Intermediate Hamiltonians for the attractive Hellmann potential in two dimensions

In the continuum in two dimensions, H = −½∇² + V(r) in atomic units, with V(r) = −(1 + e^(−5r))/r. Bound the lowest level E with m = 0 and with |m| = 1, by splitting off a solvable Coulomb Hamiltonian H₀ and projecting the rest on N functions. Errors, in brackets, are relative to the binding energy.

Bounds are rounded outwards (lower ones down, upper ones up), and the Sturmians' κ and Z in the safe direction. Errors come from the printed numbers.

Write H = H₀ + W with W > 0. By Cauchy–Schwarz, W ≥ Σ|i⟩(B⁻¹)ᵢⱼ⟨j| for any N functions, where Bᵢⱼ = ⟨i|1/W|j⟩. Bazley takes H₀'s lowest eigenstates, so the levels are bounded below by those of an N×N matrix, but capped at the first level of H₀ that is left out. Ritz's upper bound uses ⟨i|W|j⟩ in place of B⁻¹. Integrals and eigenvalues are enclosed in interval arithmetic, and errors are measured from the middle of a validated node count's interval. The tables give that matrix's lowest eigenvalue, the cap, and the resulting bounds.

For m = 0, −4.9827512 < E < −4.9827511, and the next level is between −0.2868 and −0.2867. The base potential −2/r leaves W = 1/r − e^(−5r)/r. H₀'s levels begin −8, −8/9 and −0.32, and its first two reduced radial functions are √r e^(−4r) and (1 − 8r/3)√r e^(−4r/3). In the first, ⟨1/W⟩ ≈ 0.360229, whose inverse 2.77601 replaces ⟨W⟩ = 40/13 ≈ 3.07692. For N = 2, with normalized functions, B ≈ [[0.360229, −0.0675117], [−0.0675117, 1.75545]] and B⁻¹ ≈ [[2.79617, 0.107536], [0.107536, 0.573790]].
N | matrix's lowest | cap | lower | Ritz | lower, next level
1 | −5.224 | −8/9 | −5.23 (5.0%) | −4.923 (1.2%) | −0.889 (210%)
2 | −5.206 | −0.32 | −5.21 (4.6%) | −4.938 (0.90%) | −0.320 (12%)
3 | −5.203 | −8/49 | −5.21 (4.6%) | −4.940 (0.86%) | −0.314 (9.5%)
4 | −5.201 | −8/81 | −5.21 (4.6%) | −4.941 (0.84%) | −0.313 (9.2%)
6 | −5.2003 | −8/169 | −5.21 (4.6%) | −4.942 (0.82%) | −0.312 (8.8%)

Bound Coulomb states are not complete, but the Sturmians Sₙ, which are √r e^(−κr) times Laguerre polynomials orthonormal in the weight 1/r, are. With a base −Z/r, they make H₀ + ½κ² diagonal, with entries κ(n + 0.5) − Z for n = 0, 1, …. Projecting W on Sₙ/r then proves E ≥ −½κ² if that diagonal plus B⁻¹ is positive, and no omitted entry is negative. Any Z ≥ 2 keeps W positive, and Z is taken about as large as the omitted entries allow. The Ritz column uses its own κ, at which −½κ² is its result. For N = 1, κ = 3.165 and Z = 4.7 give the entries −3.1175 and 0.0475, and B⁻¹ ≈ 3.117535 lifts the first to 0.000035. For N = 2, κ = 3.15755 and Z = 7.8 give the entries −6.221225, −3.063675 and 0.093875. Then B ≈ [[0.160517158, 0.00619999844], [0.00619999844, 0.153915073]], and the sum [[0.0183467, −0.251342], [−0.251342, 3.44354]] has determinant 4.8×10⁻⁶.
N | κ | Z | lower | Sturmian Ritz | time
1 | 3.165 | 4.7 | −5.009 (0.53%) | −4.82 (3.3%) | 70 ms
2 | 3.15755 | 7.8 | −4.9851 (0.047%) | −4.962 (0.42%) | 0.2 s
3 | 3.156904 | 11 | −4.98303 (0.0056%) | −4.9792 (0.071%) | 0.6 s
4 | 3.156834 | 14 | −4.982801 (0.0010%) | −4.98212 (0.013%) | 0.4 s
From below, one Sturmian beats the best result with six bound states.

For |m| = 1, −0.2268672 < E < −0.2268671, and the next level is between −0.08106 and −0.08105. With the base −2/r, H₀'s levels begin −8/9, −0.32 and −8/49, and its first two reduced radial functions are r^(3/2) e^(−4r/3) and (1 − 8r/15)r^(3/2) e^(−4r/5). In the first, ⟨1/W⟩ ≈ 1.508433, whose inverse 0.662940 replaces ⟨W⟩ = 10360/12167 ≈ 0.851484. For N = 2, with normalized functions, B ≈ [[1.50843, −0.549053], [−0.549053, 4.50164]] and B⁻¹ ≈ [[0.693739, 0.0846135], [0.0846135, 0.232461]].
N | matrix's lowest | cap | lower | Ritz | lower, next level
1 | −0.225949 | −0.32 | −0.320 (41%) | −0.037 (84%) | −0.320 (295%)
2 | −0.2416 | −8/49 | −0.242 (6.7%) | −0.215 (5.2%) | −0.1633 (101%)
3 | −0.2413 | −8/81 | −0.242 (6.7%) | −0.216 (4.8%) | −0.0988 (22%)
4 | −0.2411 | −8/121 | −0.242 (6.7%) | −0.2174 (4.2%) | −0.0846 (4.4%)
6 | −0.2409 | −8/225 | −0.241 (6.2%) | −0.2180 (3.9%) | −0.0846 (4.4%)
The cap sets the lower bound on E at N = 1.

The deeper base −5/r, tuned for N = 6, has the levels −50/9, −2 and −50/49. In its lowest state, ⟨1/W⟩ ≈ 0.152388, whose inverse 6.56220 replaces ⟨W⟩ = 8720/1029 ≈ 8.47425. For N = 2, with normalized functions, B ≈ [[0.1523879, −0.05451259], [−0.05451259, 0.4503638]] and B⁻¹ ≈ [[6.85920, 0.830246], [0.830246, 2.32092]].
N | matrix's lowest | cap | lower | Ritz | lower, next level
1 | 1.007 | −2 | −2.00 (782%) | 2.92 (1390%) | −2.00 (2370%)
2 | −0.1525 | −50/49 | −1.021 (350%) | −0.099 (56%) | −1.021 (1160%)
3 | −0.2268116 | −50/81 | −0.618 (172%) | −0.2191 (3.4%) | −0.618 (662%)
4 | −0.22936 | −50/121 | −0.414 (82%) | −0.2247 (0.96%) | −0.414 (411%)
6 | −0.22937 | −2/9 | −0.2294 (1.1%) | −0.2247 (0.96%) | −0.223 (175%)
The cap sets the lower bound on E at N = 1, 2, 3 and 4.

With Sturmians, the entries are κ(n + 1.5) − Z. For N = 1, κ = 0.8 and Z = 2 give the entries −0.8 and 0, and B⁻¹ ≈ 0.981479 lifts the first to 0.18. For N = 2, κ = 0.67427 and Z = 2.35 give the entries −1.338595, −0.664325 and 0.009945. Then B ≈ [[0.74694854, 0.0086434512], [0.0086434512, 0.75305266]], and the sum [[0.00036315, −0.015368], [−0.015368, 0.66378]] has determinant 4.9×10⁻⁶.
N | κ | Z | lower | Sturmian Ritz | time
1 | 0.8 | 2 | −0.320 (41%) | −0.22647 (0.18%) | 0.1 s
2 | 0.67427 | 2.35 | −0.22733 (0.20%) | −0.22659 (0.12%) | 0.2 s
3 | 0.67388 | 3 | −0.22706 (0.085%) | −0.22667 (0.087%) | 0.4 s
4 | 0.67373 | 3.7 | −0.226957 (0.040%) | −0.22672 (0.065%) | 0.5 s
6 | 0.67364 | 5 | −0.226896 (0.013%) | −0.226801 (0.029%) | 1 s
From below, two Sturmians beat the best result with six bound states.